Heat-bath dynamics of sequences of 3 letters with forbidden neighbours

Each site of an infinite chain holds one of a, b, c. There may be no string bb, ca or cc. All allowed configurations have equal weight. At rate 1 each site is redrawn given all the others. Bound the generator's gap Δ in equilibrium.

All bounds are rounded outwards (lower ones down, upper ones up). The percentage width comes from the printed bounds, as does the percentage after “at least”, which is rounded down.

Minus the generator is H = Σhᵢ, with projectors hᵢ = 1 − (conditional average over site i). In each context, with a dot for that site, the odds of a:b:c are
1:1:0 in a·a a·c
1:0:1 in a·b b·b
Elsewhere its value is forced.
The moves connect all fillings of 3 or more sites, so only constants are invariant.

H² is H plus anticommutators, and only nearby ones can be negative. They obey {hᵢ,hⱼ} ≥ −c(hᵢ + hⱼ), with c the largest canonical correlation below 1 between the two sites, given the rest. The leading cases, one for each nonzero value:
context | joint weights | c²
a··a | [[1,1,0], [1,0,0], [0,1,0]] | 1/2
b··a | [[1,1,0], [0,0,0], [0,1,0]] | 1²/(2·1·1·2) = 1/4
So c ≤ 0.708: H² ≥ (1 − 2c)H has coefficient −0.416 and fails.

The transfer matrix on a, b, c is [[1,1,1], [1,0,1], [0,1,0]]. From (x + 1)x(x − 2) = 0 its top eigenvalue is 2, with left vector (1, 1, 1) and right (3, 2, 1). So P(aa) = 1/4, P(ab) = 1/6, P(ac) = 1/12, P(ba) = 1/4, P(bc) = 1/12, P(cb) = 1/6.

Upper bounds. A test function Σₓe^(ikx)uₓ gives Δ ≤ f/S, its Dirichlet form over its variance, per site. Below, [w] is 1 where the string w occurs and 0 elsewhere. For u = [b] − [c] at k = π, f sums probability × rate × |change|² over one direction of each move that contributes: (c→a) 1/6 × 1/2 × 1; a(b→a) 1/6 × 1/2 × 1. S is the Fourier sum of the covariances at all distances. The best few distinct bounds from each length of string, with k the best multiple of π/2 or π/3 for each u:
u | mean | covariance at distance 0, 1, … | k | S | f | Δ ≤
[b] | 1/3 | 2/9, −1/9, 1/18 | π | 2/3 | 1/12 | 1/8
[c] | 1/6 | 5/36, −1/36, 1/72 | π | 1/4 | 1/12 | 1/3
[a] − [b] | 1/6 | 29/36, −7/36, 7/72 | π | 19/12 | 5/12 | 5/19
[b] − [c] | 1/6 | 17/36, −5/18, 5/36 | π | 19/12 | 1/6 | 2/19
[ba] | 1/4 | 3/16, −1/16, 0 | π | 5/16 | 5/48 | 1/3
[bc] | 1/12 | 11/144, −1/144, 1/72 | π | 7/48 | 1/16 | 3/7
[bcb] | 1/12 | 11/144, −1/144, 1/72 | π | 7/48 | 1/16 | 3/7
[cba] | 1/8 | 7/64, −1/64, −1/64 | π | 7/64 | 5/96 | 10/21
Optimizing u on 2, 3, 4, 5, 6 sites (3, 6, 12, 24, 48 parameters, 0.07 s) gives Δ ≤ 0.0951, 0.08734, 0.086781, 0.086756, 0.0867539 at k = π.

Lower bounds. Let εₘ be the least nonzero level of m consecutive terms with the worst fixed boundary. Terms more than 1 apart commute, so their products are ≥ 0, and ‖h‖ ≤ 1. Squaring the block and adding its translates, as Knabe did, then gives Δ ≥ (mεₘ − 1)/(m − 1), which no length below makes positive. Gosset and Mozgunov's weights j(m + 1 − j) on the terms give (75/77)(ε₈ − 1/15) at m = 8. A semidefinite program also finds a γ for which H² − γH splits into positive m-term pieces and positive distant products, so Δ ≥ γ.
m | largest matrix | εₘ ≥ | that boundary | Gosset–Mozgunov | unknowns in the program | γ | seconds
2 | 4 | 0.2928 | a…a | none | 4 | fails (≈ −0.21) | 0.02
3 | 8 | 0.1728 | a…a | none | 26 | 0.0555 | 0.06
4 | 16 | 0.1433 | a…a | none | 126 | 0.0854 | 0.06
5 | 32 | 0.1261 | a…a | none | 550 | 0.086694 | 0.2
6 | 64 | 0.1161 | a…a | 0.00928 | 2294 | 0.0867449 | 4
7 | 128 | 0.1094 | a…a | 0.0260 | – | not run | 0.04
8 | 256 | 0.1049 | a…a | 0.0372 | – | not run | 0.2

So 0.0867449 ≤ Δ ≤ 0.0867539, a width of 0.010% of the upper bound. The level ε₈ exceeds Δ by at least 20%.